Jaynes–Cummings–Hubbard model on the ABAB chain at filling 1/2

Each site of the infinite ABAB chain (sites of two types alternate) holds any number of photons a, and one two-level atom with lowering operator σ, so that n = a†a + σ†σ counts excitations. An A site (1/2 of all) has 2 neighbours, and a B site has 2 neighbours.
H = −Σ_⟨ij⟩ K_ij + Σ u_i, with K_ij = a_i†a_j + h.c. and u = −4σ†σ − 4(a†σ + σ†a), to which B sites add ½n.
Bound e, the lowest energy per site at mean density ⟨n⟩ = 1/2.

Bounds and percentage ranges are rounded outwards (lower ends down, upper ends up). Gaps and other percentages come from the printed numbers.

Anderson's bound writes H as a sum of overlapping cluster Hamiltonians h, each at least its lowest level. A chemical potential handles the density: replacing u by v = u + 6.1n shifts e by 3.05. Each h conserves N = Σ n, so small N can be diagonalized (levels at or near the minimum are rounded down, to certified floors). For the tail of large N, h is bounded by a sum of one-site floors, since ±K_ij ≤ n_i + n_j, and a tangent to the lower polariton, −2 − √(4 + 16n), gives u ≥ −4.9 − 1.6n before the shift on B.
A bond, from A to B, has h = −K₁₂ + ½v₁ + ½v₂. For N = 0…3 the lowest levels are 0, −0.41224, −0.4079, 0.7906. For whole n the floor is 1.25n − 2.45 ≥ 1.2n − 2.45 on A and 1.5n − 2.45 ≥ 1.2n − 2.45 on B, so h ≥ 1.2N − 4.9, which is at least −0.1 from N = 4 on. So e ≥ −3.05 − 0.41224 ≥ −3.4623.

For the star of bonds around a B site, let h be u + 6.61n at the centre, plus the mean of u + 6.61n − 2K over its 2 neighbours. For N = 0…6 the lowest levels are 0, −0.189, −0.18932, 0.2804, 1.9502, 3.7939, 5.7482. For whole n the floor is 3.51n − 4.9 ≥ 1.4n − 4.9 on the centre and 1.505n − 2.45 ≥ 1.4n − 2.45 on each of 2 tips, so h ≥ 1.4N − 9.8, which is at least 0 from N = 7 on. The stars add up to H with u replaced by u + 6.61n, so e ≥ −3.305 + 1/2 × (−0.18932) ≥ −3.3997.

Trial states bound e from above. The best Gutzwiller product of one-site states that was found has probabilities P(0), P(1), … ≈ 0.358, 0.628, 0.014, <0.001, … with |⟨a⟩| = 0.38 and |⟨σ⟩| = 0.43 on A, and 0.665, 0.328, 0.007, <0.001, … with |⟨a⟩| = 0.34 and |⟨σ⟩| = 0.39 on B. From its unrounded amplitudes, on-site energy −3.0732 and hopping −0.2599 give e ≤ −3.3331. Products of clusters of 2 sites, holding 1/2 of the bonds, give −3.3479. Matrix-product states of bond dimension 2, 4, 8 and 12 give −3.3715, −3.3807, −3.3811 and −3.3812.

In the table, a cluster's bonds first have equal weights within a class, each with its share of its ends. Then each u, n and bond gets its own weight. The chemical potential is optimized for every entry. Sectors up to the listed N are certified one by one, on symmetric states, which hold the lowest level by Perron–Frobenius. An asterisk means that the tail's floor is reached, so a higher N could do better. Gaps from the reweighted bounds to −3.3812 are relative to T = 0.267, the size of the hopping energy in the matrix-product state.
clusters | sites | N ≤ | states in the largest sector | e ≥ (equal) | e ≥ (reweighted) | gap | seconds
bonds | 2 | 18 | 72 | −3.4623 | −3.4623 | 30% | 0.1
stars | 3, 3 | 7 | 106 | −3.4143 | −3.3997 | 6.9% | 0.5
4 consecutive sites | 4 | 17 | 13192 | −3.4065 | −3.3998* | 7.0% | 5
5 consecutive sites | 5, 5 | 16 | 44674 | −3.3988 | −3.3890 | 2.9% | 24
6 consecutive sites | 6 | 12 | 142000 | −3.6856* | −3.3914* | 3.8% | 37

Once averaged over the lattice's symmetries, a state has the same ⟨n⟩, ⟨u⟩ and ⟨K⟩ throughout each class, and reweighting exploits that. The optimum of the equally weighted 5 consecutive sites has these uncertified averages (leaving out a cluster whose bonds' best weights are nearly 0, where any missing share lies):
part | averages | its best share of the class's u or K
α: 2 A sites of degree 1 | ⟨n⟩ = 0.80, ⟨u⟩ = −5.10 | 0.37
β: 2 B sites of degree 2 | ⟨n⟩ = 0.33, ⟨u⟩ = −1.88 | 0.99
γ: 1 A site of degree 2 | ⟨n⟩ = 0.75, ⟨u⟩ = −4.78 | 0.62
2 bonds α–β | ⟨K⟩ = 0.33 | 0.38
2 bonds β–γ | ⟨K⟩ = 0.29 | 0.61
After reweighting, ⟨u⟩ = −4.57 on A sites, ⟨u⟩ = −1.64 on B sites and ⟨K⟩ = 0.29 on bonds. Leaving the weights of n, of u or of the bonds unoptimized gives −3.3911, −3.3910 or −3.3924. With all weights free, also making equivalent sites agree on every P(n) up to n = 4 adds nothing visible. Thus −3.3890 ≤ e ≤ −3.3812, and the Gutzwiller bound is too high by 18% to 21% of T.

With the hopping scaled by s, using reweighted stars:
s | e ≥ | Gutzwiller e ≤
1/4 | −3.2470 | −3.2360
1/2 | −3.2794 | −3.2410
3/4 | −3.3313 | −3.2767
5/4 | −3.4822 | −3.4062
3/2 | −3.5774 | −3.4952
2 | −3.8025 | −3.7171
As e is concave in s, the true hopping energy at s = 1 is at least (−3.5774 + 3.3812)/0.5 = −0.3924 and at most (−3.3812 + 3.2794)/0.5 = −0.2036.